Consistent marginals for the spin-½ Heisenberg ladder with staggered dimerization

Each cell n ∈ ℤ has spins aₙ and bₙ of length ½ (ħ = 1), and

H = Σₙ [bₙ·aₙ₊₁ + 2 aₙ·bₙ₊₁ + 0.5 aₙ·bₙ].

Bound the ground-state energy per cell, e, by requiring a cluster's density matrix to look translation invariant.

Gaps and percentages come from the printed, rounded numbers, unless stated otherwise.

On the consecutive sites a₁, b₁, a₂, b₂, a₃ (written a₁…a₃), sharing each term equally among its copies gives

K = (1/2) (b₁·a₂ + b₂·a₃) + 2 a₁·b₂ + (1/4) (a₁·b₁ + a₂·b₂),

whose translates add up to H. The sectors of K begin at −1.9231 for total spin ½ (5 multiplets), −1.410 for 3/2 (4) and 0.875 for 5/2 (1). So e ≥ −1.924 (bounds are verified and rounded outwards). Averaged over translations, the true state has the same reduced density matrix (marginal) on a₁b₁a₂ and a₂b₂a₃, and minimizing ⟨K⟩ under that condition raises the bound to −1.655. To see what matters, each row below requires one more operator to have the same mean on all its copies in the cluster. Each was picked for its gain and simplicity, from up to 13 tried at that step.

operator | copies' means in the previous optimal density matrix | e ≥ | part of the full gain so far | lost if only this row is dropped (from unrounded values)
bₙ·aₙ₊₁ | −0.74, −0.12 | −1.702 | 83% | 99.5%
aₙ·bₙ | −0.30, −0.12 | −1.671 | 94% | 11%
aₙ·aₙ₊₁ | 0.15, 0.24 | −1.655 | 100% | 6%

The multipliers of these conditions add terms that cancel between translates. Rounded, they give the certificate

K′ = b₂·a₃ + 2 a₁·b₂ + 0.5 a₂·b₂ − 0.2 a₁·a₂ + 0.2 a₂·a₃.

The cluster also holds b₁, which this operator leaves free but the sectors count. The sectors of K′ begin at −(35 + 2√247)/40 ≈ −1.661 for total spin ½, −1.654 for 3/2 and 0.875 for 5/2. So e ≥ −1.661. The last row's −1.655 uses the multipliers before rounding, in a separate certificate.

On a₁…a₄, equal shares give −1.6730, and equal marginals on a₁…a₃ and a₂…a₄ give −1.6401.

operator | copies' means in the previous optimal density matrix | e ≥ | part of the full gain so far | lost if only this row is dropped (from unrounded values)
aₙ·aₙ₊₁ | 0.09, 0.16, 0.24 | −1.6572 | 48% | 9%
(aₙ·bₙ)(aₙ₊₁·bₙ₊₁) | 0.114, 0.048 | −1.6464 | 81% | 4%
(aₙ·bₙ)(bₙ₊₁·aₙ₊₂) | 0.17, 0.03 | −1.6434 | 90% | 17%
bₙ·aₙ₊₁ | −0.280, −0.229, −0.276 | −1.6406 | 98% | 8%

Rounded, the multipliers of these conditions give

K″ = 0.3 b₁·a₂ + 0.45 b₂·a₃ + 0.25 b₃·a₄ + a₁·b₂ + a₂·b₃ + 0.15 a₁·b₁ + 0.2 a₂·b₂ + 0.15 a₃·b₃ − 0.15 a₁·a₂ + 0.1 a₂·a₃ + 0.05 a₃·a₄ + 0.2 (a₁·b₁)(a₂·b₂) − 0.2 (a₂·b₂)(a₃·b₃) + 0.1 (a₁·b₁)(b₂·a₃) − 0.1 (a₂·b₂)(b₃·a₄).

The sectors of K″ begin at −1.6408 for total spin ½, −1.585 for 3/2, −0.444 for 5/2 and 0.875 for 7/2. So e ≥ −1.6408. The last row's −1.6406 uses the multipliers before rounding, and the full −1.6401 uses all the conditions, in separate certificates.

Matrix-product states of bond dimension χ give e ≤ −1.186 (χ = 2), −1.537 (χ = 4), −1.572 (χ = 8) and −1.573 (χ = 16 to 32). The best product state found has −0.875, so the correlation energy is about 0.698. The table's three lower bounds impose no condition, equal means for the terms of H, and equal marginals. The gap from the third to −1.573 is given relative to the correlation energy.

best cluster tried of each length | states | no condition | terms of H | marginals | gap | time
a₁…b₂ | 16 | −2.267 | −2.267 | −2.267 | 99% | 0.04 s
a₁…a₃ | 32 | −1.924 | −1.671 | −1.655 | 12% | 0.05 s
b₁…a₄ | 64 | −1.824 | −1.656 | −1.647 | 11% | 0.04 s
a₁…a₄ | 128 | −1.6730 | −1.645 | −1.6401 | 9.6% | 0.1 s
a₁…b₄ | 256 | −1.712 | −1.6401 | −1.6401 | 9.6% | 0.1 s
a₁…a₅ | 512 | −1.652 | −1.601 | −1.591 | 2.6% | 0.2 s
a₁…b₅ | 1024 | −1.639 | −1.592 | −1.591 | 2.6% | 0.5 s
a₁…a₆ | 2048 | −1.620 | −1.590 | −1.587 | 2.0% | 6 s

Hence −1.587 ≤ e ≤ −1.573. The lower bound comes from the marginals on a₁…a₆, by a separate certificate that is not printed. On a₁…a₆, operators outside H close 18% of the gap left at −1.590.

uncertified mean | optimum on 5 spins | on 11 | trial state
bₙ·aₙ₊₁ | −0.263 | −0.169 | −0.127
aₙ·bₙ₊₁ | −0.657 | −0.685 | −0.703
aₙ·bₙ | −0.155 | −0.094 | −0.081
aₙ·aₙ₊₁ | 0.140 | 0.081 | 0.072

The optimum has entropy 2.29 bits on a₁…a₃ but 2.63 on a₁b₁a₂, a drop that no translation-invariant state can have. On a₁…a₆ the drop is 1.9 bits.

With coefficient g on O = aₙ·bₙ, equal marginals within a₁…a₅ and freshly optimized trial states with χ ≤ 16 give:

g | e ≥ | e ≤ | product state | gap | ⟨O⟩ at the optimum | in the trial state
0.25 | −1.571 | −1.558 | −0.813 | 1.7% | −0.050 | −0.038
0.5 | −1.591 | −1.573 | −0.875 | 2.6% | −0.119 | −0.081
0.75 | −1.627 | −1.599 | −0.938 | 4.2% | −0.171 | −0.128
1 | −1.677 | −1.638 | −1.000 | 6.1% | −0.230 | −0.183
1.5 | −1.824 | −1.771 | −1.125 | 8.2% | −0.358 | −0.395